Order of two Bloch levels at Z in an orthorhombic lattice with space group Pbam

A particle in the infinite continuum has H = −∇² + V, with

V = −0.4 C₁ − 0.6 C₂ − 0.2 C₃
C₁ = cos x cos y
C₂ = cos x cos y cos z
C₃ = sin x sin 2y cos z

The coordinates are the phases bᵢ·r of the cell's reciprocal basis, so ∇² = ∂x² + 0.75∂y² + 1.25∂z², with energies in units of ħ²b₁²/2m. Reciprocal vectors G = (h, j, l) have integer entries, and |G|² = h² + 0.75j² + 1.25l².

At Bloch vector k = (0, 0, 1/2), sector A is even under (x, y, z) → (−x + π, y + π, z) and (x + π, −y + π, z), and odd under (x, y, −z). Sector B is even under (−x + π, y + π, z), (x + π, −y + π, z) and (x, y, −z). Bound their lowest levels, E_A and E_B, and Δ = E_B − E_A.

Bounds are rounded outwards (lower ones down, upper ones up), and each term in a sum's upper bound is rounded up. Percentages, and bounds on Δ for this V, come from the printed numbers.

Term by term V ≥ −(0.4×1 + 0.6×1 + 0.2×1) = −1.2, and subdividing the cell proves V ≥ v = −1.01.

Sector A has symmetrized waves of kinetic energy 0.3125, 2.0625, 2.8125, …, of which five are needed.

function | kinetic energy t | mean square
f₁ = sin(z/2) | 0.3125 | 1/2
f₂ = cos x cos y sin(z/2) | 2.0625 | 1/8
f₃ = sin x sin 2y sin(z/2) | 4.3125 | 1/8
f₄ = cos x cos y sin(3z/2) | 4.5625 | 1/8
f₅ = sin x sin 2y sin(3z/2) | 6.8125 | 1/8

C₁f₁ = f₂
C₂f₁ = −(1/2) f₂ + (1/2) f₄
C₃f₁ = −(1/2) f₃ + (1/2) f₅
Vf₁ = −0.1 f₂ + 0.1 f₃ − 0.3 f₄ − 0.1 f₅

So f₁ has energy θ = 0.3125, and squared couplings (after normalization) w₂ = 0.1²/4 = 0.0025, w₃ = 0.1²/4 = 0.0025, w₄ = 0.3²/4 = 0.0225 and w₅ = 0.1²/4 = 0.0025. Orthogonal to f₁, H ≥ t + v ≥ 2.0625 − 1.01 = 1.0525. By the Schur complement, any E below 1.0525 with Σ w/(t + v − E) ≤ θ − E is a lower bound. At E = 0.3 the sum is 0.0025/0.7525 + 0.0025/3.0025 + 0.0225/3.2525 + 0.0025/5.5025 ≤ 0.0034 + 0.0009 + 0.0070 + 0.0005 = 0.0118, and θ − E = 0.0125, so E_A ≥ 0.3. Temple's inequality, with variance Σw = 0.03 and the second level at least 1.0525, gives 0.3125 − 0.03/0.74 ≥ 0.271. V averages 0 in f₄, so f₁ + u f₄ has energy (0.3125 − 0.15 u + 1.140625 u²)/(1 + 0.25 u²), and u = 0.071 gives E_A ≤ 0.308.

Sector B starts at t = 0.3125, 2.0625, 2.8125, …, of which five are needed.

function | t | mean square
g₁ = cos(z/2) | 0.3125 | 1/2
g₂ = cos x cos y cos(z/2) | 2.0625 | 1/8
g₃ = sin x sin 2y cos(z/2) | 4.3125 | 1/8
g₄ = cos x cos y cos(3z/2) | 4.5625 | 1/8
g₅ = sin x sin 2y cos(3z/2) | 6.8125 | 1/8

C₁g₁ = g₂
C₂g₁ = (1/2) g₂ + (1/2) g₄
C₃g₁ = (1/2) g₃ + (1/2) g₅
Vg₁ = −0.7 g₂ − 0.1 g₃ − 0.3 g₄ − 0.1 g₅

Here θ = 0.3125, and w₂ = 0.7²/4 = 0.1225, w₃ = 0.1²/4 = 0.0025, w₄ = 0.3²/4 = 0.0225 and w₅ = 0.1²/4 = 0.0025. E must stay below 2.0625 − 1.01 = 1.0525. At E = 0.16 the sum is 0.1225/0.8925 + 0.0025/3.1425 + 0.0225/3.3925 + 0.0025/5.6425 ≤ 0.138 + 0.001 + 0.007 + 0.001 = 0.147, and θ − E = 0.1525, so E_B ≥ 0.16. Temple's inequality, with variance Σw = 0.15, gives 0.3125 − 0.15/0.74 ≥ 0.10. V averages 0 in g₂, so g₁ + u g₂ has energy (0.3125 − 0.35 u + 0.515625 u²)/(1 + 0.25 u²), and u = 0.39 gives E_B ≤ 0.25.

So far −0.148 ≤ Δ ≤ −0.05, which already puts B lower. Now let P project on a sector's n functions of least kinetic energy, listed above or not. Ritz's upper bound ignores the rest. Schur's lower bound keeps the couplings to them, but lowers V to −1.01 among them. Aronszajn's lowers W = V + 1.01 ≥ 0 to WP(PWP)⁻¹PW, and also bounds the second level, which Temple's inequality needs.

sector | n | Ritz (upper) | Schur | Aronszajn | Temple | (upper − best lower)/splitting | time
A | 1 | 0.313 | 0.300 | 0.301 | 0.272 | 18% | 6 ms
A | 3 | 0.3111 | 0.3027 | 0.3029 | 0.2949 | 12% | 5 ms
A | 7 | 0.30512 | 0.30461 | 0.30461 | 0.30351 | 0.75% | 6 ms
A | 16 | 0.3046984 | 0.3046907 | 0.3046908 | 0.3046557 | 0.011% | 6 ms
A | 36 | 0.30469163 | 0.30469146 | 0.30469146 | 0.30469002 | 0.00025% | 10 ms
B | 1 | 0.32 | 0.16 | 0.18 | 0.15 | 206% | 7 ms
B | 3 | 0.2448 | 0.2345 | 0.2349 | 0.2247 | 15% | 6 ms
B | 7 | 0.23751 | 0.23652 | 0.23654 | 0.23437 | 1.4% | 6 ms
B | 16 | 0.236720 | 0.236662 | 0.236663 | 0.236426 | 0.084% | 7 ms
B | 36 | 0.23666794 | 0.23666770 | 0.23666770 | 0.23666570 | 0.00035% | 10 ms

Hence −0.06802393 ≤ Δ ≤ −0.06802352, and B is lower. Among all the levels at this k (uncertified), E_A is band 2 and E_B is band 1.

First-order perturbation theory gives Δ = 0, missing the splitting. Second order gives 0.3125 − 0.0025/1.75 − 0.0025/4 − 0.0225/4.25 − 0.0025/6.5 ≈ 0.304768 for A, which is provably too high, by about 0.11% of |Δ|. For B it gives 0.3125 − 0.1225/1.75 − 0.0025/4 − 0.0225/4.25 − 0.0025/6.5 ≈ 0.236196, which is provably too low, by about 0.69% of |Δ|.

With λV in place of V, the two unrounded second-order sums predict Δ ≈ −0.06857 λ².

λ | predicted | certified Δ
−1 | −0.0686 | [−0.0681, −0.0680]
0.25 | −0.00429 | [−0.00429, −0.00428]
0.5 | −0.0171 | [−0.0172, −0.0171]
1 | −0.0686 | [−0.0681, −0.0680]
2 | −0.274 | [−0.265, −0.264]
4 | −1.10 | [−0.945, −0.944]